Proving Temple's hypothesis for ¹A₁, ³A₁ and ³B₂ in LiH₂³⁺ (isosceles triangle with apex angle 90°, R = 0.8 bohr)

Two electrons move in the continuum around fixed nuclei: H(1) and H(2) are each a distance R from Li, at an angle of 90°, where R = 0.8. In atomic units Ĥ = h₁ + h₂ + 1/r₁₂, with h = −∇²/2 − 1/r_H(1) − 3/r_Li − 1/r_H(2). Energies omit the nuclear repulsion, 2·3/0.8 + 1/1.131 ≈ 8.384. The point group is C2v, with H(1) at (0, 0.57, −0.34), Li at (0, 0, 0.23) and H(2) at (0, −0.57, −0.34). In each of the sectors ¹A₁ (totally symmetric), ³A₁ and ³B₂ (transforming like y), the levels are E₀ ≤ E₁ ≤ …, with each multiplet counted once. How much repulsion must a bound on E₁ keep for Temple's inequality to bound E₀?

Bounds are rounded outwards (lower ones and ρ down, upper ones up). Gaps and widths come from the printed numbers, and the gaps are rounded up.

For a normalized ψ of K symmetrized correlated Gaussians, λ = ⟨Ĥ⟩ is an upper bound and r = (Ĥ − λ)ψ is the residual. If λ < ρ ≤ E₁, then (Ĥ − E₀)(Ĥ − ρ) ≥ 0, which gives Temple's E₀ ≥ λ − ‖r‖²/(ρ − λ). Even with half its kinetic energy, h is certified to stay above −11.8. So with T the electrons' kinetic energy and any s > 0, Ĥ + c ≥ (T + s)/2 for c = 23.6 + s/2. Dividing the product by Ĥ + c discounts the residual's short wavelengths, and gives the weighted bound E₀ ≥ λ − μ(ρ + c)/(ρ − λ) for a certified μ ≥ 2⟨r|(T + s)⁻¹|r⟩. Both norms are rounded up far enough to cover the rounding of λ.

The states of h below −1.02 are counted by the eigenvalues above 1 of its Birman–Schwinger kernel. Expanding that in 1518 Sturmians, with a bound on the rest, shows that eigenvalue number 15 is at most 0.891, so there are only 14: 7×a₁ + 3×b₂ + 3×b₁ + a₂. Gaussian orbitals |i⟩ approximate those, and 6×a₁ + 3×b₂ + 3×b₁ + a₂ more, marked °, allow for correlation. Bounds on their residuals prove h ≥ Σ eᵢ|i⟩⟨i| − 1.02(1 − P), where P projects on all 27. These are the main ones used below, with their radius about the centre of charge, their mean inverse distance from each kind of centre (which shows where they sit) and their e:

orbital | √⟨r²⟩ | ⟨1/r_H(1)⟩ | ⟨1/r_Li⟩ | e
1a₁ | 0.574 | 1.31 | 3.02 | −7.028
2a₁ | 1.14 | 1.19 | 1.24 | −3.132
1b₂ | 1.16 | 1.23 | 1.08 | −3.086
3a₁ | 1.7 | 0.65 | 0.94 | −2.303
4a₁ | 2.3 | 0.61 | 0.57 | −1.447
2b₂ | 2.2 | 0.61 | 0.59 | −1.446
5a₁ | 2.6 | 0.52 | 0.54 | −1.359
3b₂ | 2.8 | 0.52 | 0.50 | −1.348
7a₁ | 3.5 | 0.36 | 0.46 | −1.129
8a₁° | 2.5 | 0.89 | 0.80 | −0.543
9a₁° | 2.3 | 0.71 | 0.82 | −0.430
11a₁° | 2.0 | 1.05 | 1.00 | −0.213
13a₁° | 0.91 | 1.24 | 4.70 | 4.048

Without repulsion a configuration has its bare energy, the sum of its e. A state with an electron outside P is only known to lie above −7.028 − 1.02 = −8.048, a ceiling on every bound from these orbitals. Bazley's projection restores part of the repulsion: by Cauchy–Schwarz, 1/r₁₂ is at least the operator that is (Q r₁₂ Q)⁻¹ on a set Q of configurations and 0 elsewhere, so that replacement lowers every level. A bound is set either by an eigenvalue of the matrix inside Q or by something left outside. Q starts from the lowest two configurations. Each later step adds the lowest one outside if that holds the bound down, and otherwise the one that gains most at that step. The first few give a certificate: with their bare energies D on a diagonal and a rounded matrix M ≥ Q r₁₂ Q, completing squares in D + M⁻¹ − x leaves as many negative ones as there are eigenvalues below x. That is done with the exact M⁻¹ and shown rounded, without terms under 0.0005, and rounding M and x can leave it a little below the table's row for the same configurations. The conclusions use each table's last row, and not these short certificates. Each table also shows how far below λ the two bounds on E₀ fall with that ρ, rounded up.

¹A₁ has 13·14/2 (a₁⊗a₁) + 6·7/2 (b₂⊗b₂) + 6·7/2 (b₁⊗b₁) + 2·3/2 (a₂⊗a₂) = 136 configurations. With K = 256 (94 s), λ = −12.27952539, ‖r‖² = 0.286, s = 5, c = 26.1 and μ = 8.20×10⁻⁷.

added to Q | its bare energy | ρ set by | ρ | ρ − λ | Temple gap | weighted gap
nothing |  | 1a₁ 2a₁ | −10.160 | 2.11952539 | 0.135 | 0.00000617
(1a₁)² | −7.028 − 7.028 = −14.056 | 1a₁ 2a₁ | −10.160 | 2.11952539 | 0.135 | 0.00000617
1a₁ 2a₁ | −7.028 − 3.132 = −10.160 | 1a₁ 3a₁ | −9.331 | 2.94852539 | 0.0970 | 0.00000467
1a₁ 3a₁ | −7.028 − 2.303 = −9.331 | Q's matrix | −9.250 | 3.02952539 | 0.0945 | 0.00000457
1a₁ 5a₁ | −7.028 − 1.359 = −8.387 | Q's matrix | −9.231 | 3.04852539 | 0.0939 | 0.00000454
1a₁ 8a₁° | −7.028 − 0.543 = −7.571 | Q's matrix | −9.207 | 3.07252539 | 0.0931 | 0.00000451
1a₁ 13a₁° | −7.028 + 4.048 = −2.980 | Q's matrix | −9.188 | 3.09152539 | 0.0926 | 0.00000449
all 136 |  | Q's matrix | −9.096 | 3.18352539 | 0.0899 | 0.00000438

Dropping the repulsion already gives ρ > λ. For the first three, with x = −9.251:

rows of M | rows of M⁻¹, to four decimals | diagonal of D + M⁻¹ − x
0.707  −0.128  −0.185 | 1.4846  0.1536  0.1618 | −3.3204
−0.128  1.132  0.100 | 0.1536  0.9042  −0.0387 | −0.0048
−0.185  0.100  1.603 | 0.1618  −0.0387  0.6449 | 0.5649

The quadratic form is about −3.320(v₁ − 0.046v₂ − 0.049v₃)² + 0.573(v₃ − 0.054v₂)² + 0.0006v₂². Outside Q nothing is below 1a₁ 4a₁ at −8.475, so E₁ ≥ −9.251, against the table's −9.250.

³A₁ has 13·12/2 (a₁⊗a₁) + 6·5/2 (b₂⊗b₂) + 6·5/2 (b₁⊗b₁) + 2·1/2 (a₂⊗a₂) = 109 configurations. With K = 256 (83 s), λ = −9.289136, ‖r‖² = 0.345, s = 5, c = 26.1 and μ = 8.31×10⁻⁶.

added to Q | its bare energy | ρ set by | ρ | ρ − λ | Temple gap | weighted gap
nothing |  | 1a₁ 3a₁ | −9.331 | −0.041864 | no bound | no bound
1a₁ 2a₁ | −7.028 − 3.132 = −10.160 | 1a₁ 3a₁ | −9.331 | −0.041864 | no bound | no bound
1a₁ 3a₁ | −7.028 − 2.303 = −9.331 | Q's matrix | −8.721 | 0.568136 | 0.608 | 0.000255
1a₁ 7a₁ | −7.028 − 1.129 = −8.157 | Q's matrix | −8.706 | 0.583136 | 0.592 | 0.000248
1a₁ 11a₁° | −7.028 − 0.213 = −7.241 | Q's matrix | −8.697 | 0.592136 | 0.583 | 0.000245
1a₁ 9a₁° | −7.028 − 0.430 = −7.458 | Q's matrix | −8.691 | 0.598136 | 0.577 | 0.000242
1a₁ 13a₁° | −7.028 + 4.048 = −2.980 | Q's matrix | −8.688 | 0.601136 | 0.574 | 0.000241
all 109 |  | Q's matrix | −8.660 | 0.629136 | 0.549 | 0.000231

In this order it takes two configurations to lift ρ above λ. For the first three, with x = −8.707:

rows of M | rows of M⁻¹, to four decimals | diagonal of D + M⁻¹ − x
1.290  −0.071  −0.011 | 0.7772  0.0355  0.0075 | −0.6758
−0.071  1.647  −0.447 | 0.0355  0.6321  0.0864 | 0.0081
−0.011  −0.447  3.276 | 0.0075  0.0864  0.3171 | 0.8671

The quadratic form is about 0.867(v₃ + 0.009v₁ + 0.100v₂)² − 0.676(v₁ − 0.051v₂)² + 0.0013v₂². Outside Q nothing is below 1a₁ 4a₁ at −8.475, so E₁ ≥ −8.707, against the table's −8.706.

³B₂ has 13·6 (a₁⊗b₂) + 6·2 (b₁⊗a₂) = 90 configurations. With K = 256 (86 s), λ = −9.2340268, ‖r‖² = 0.220, s = 5, c = 26.1 and μ = 3.34×10⁻⁶.

added to Q | its bare energy | ρ set by | ρ | ρ − λ | Temple gap | weighted gap
nothing |  | 1a₁ 2b₂ | −8.474 | 0.7600268 | 0.290 | 0.0000775
1a₁ 1b₂ | −7.028 − 3.086 = −10.114 | 1a₁ 2b₂ | −8.474 | 0.7600268 | 0.290 | 0.0000775
1a₁ 2b₂ | −7.028 − 1.446 = −8.474 | 1a₁ 3b₂ | −8.376 | 0.8580268 | 0.257 | 0.0000690
1a₁ 3b₂ | −7.028 − 1.348 = −8.376 | ceiling | −8.048 | 1.1860268 | 0.186 | 0.0000509

Dropping the repulsion already gives ρ > λ. For the first three, with x = −7.999:

rows of M | rows of M⁻¹, to four decimals | diagonal of D + M⁻¹ − x
1.281  −0.017  −0.298 | 0.8014  0.0042  0.0889 | −1.3136
−0.017  2.065  0.055 | 0.0042  0.4845  −0.0095 | 0.0095
−0.298  0.055  2.683 | 0.0889  −0.0095  0.3828 | 0.0058

The quadratic form is about −1.314(v₁ − 0.003v₂ − 0.068v₃)² + 0.0118(v₃ − 0.777v₂)² + 0.0024v₂². Outside Q nothing is below the ceiling at −8.048, so E₁ ≥ −8.048.

Below, E₀ is enclosed by λ and the smallest gap. Separate Ritz calculations bound E₁ from above. The width of E₀'s enclosure is given relative to the ionization energy (the ion's ground energy, from a separate trial function, less this level's upper bound: −7.027 + 12.279 = 5.252 for ¹A₁, −7.027 + 9.289 = 2.262 for ³A₁, −7.027 + 9.234 = 2.207 for ³B₂).

sector | leading configurations of E₀ → E₁ (uncertified) | E₀ | width | E₁ | E₁ − E₀
¹A₁ | (1a₁)² (97%) → 1a₁ 2a₁ (93%) | [−12.27952977, −12.27952539] | 0.000083% | [−9.096, −9.050] | [3.183, 3.230]
³A₁ | 1a₁ 2a₁ (98%) → 1a₁ 3a₁ (96%) | [−9.289367, −9.289136] | 0.010% | [−8.66, −8.651] | [0.629, 0.639]
³B₂ | 1a₁ 1b₂ (98%) → not identified | [−9.2340777, −9.2340268] | 0.0023% | [−8.048, −7.927] | [1.186, 1.308]

The second Ritz value of ψ's Gaussians, −9.022 in ¹A₁, is above E₁ and would be a false ρ. The lowest triplet is ³A₁, as the same methods give ³B₂ ≥ −9.2340777, ³B₁ ≥ −8.851 and at least −8.048 in every other sector.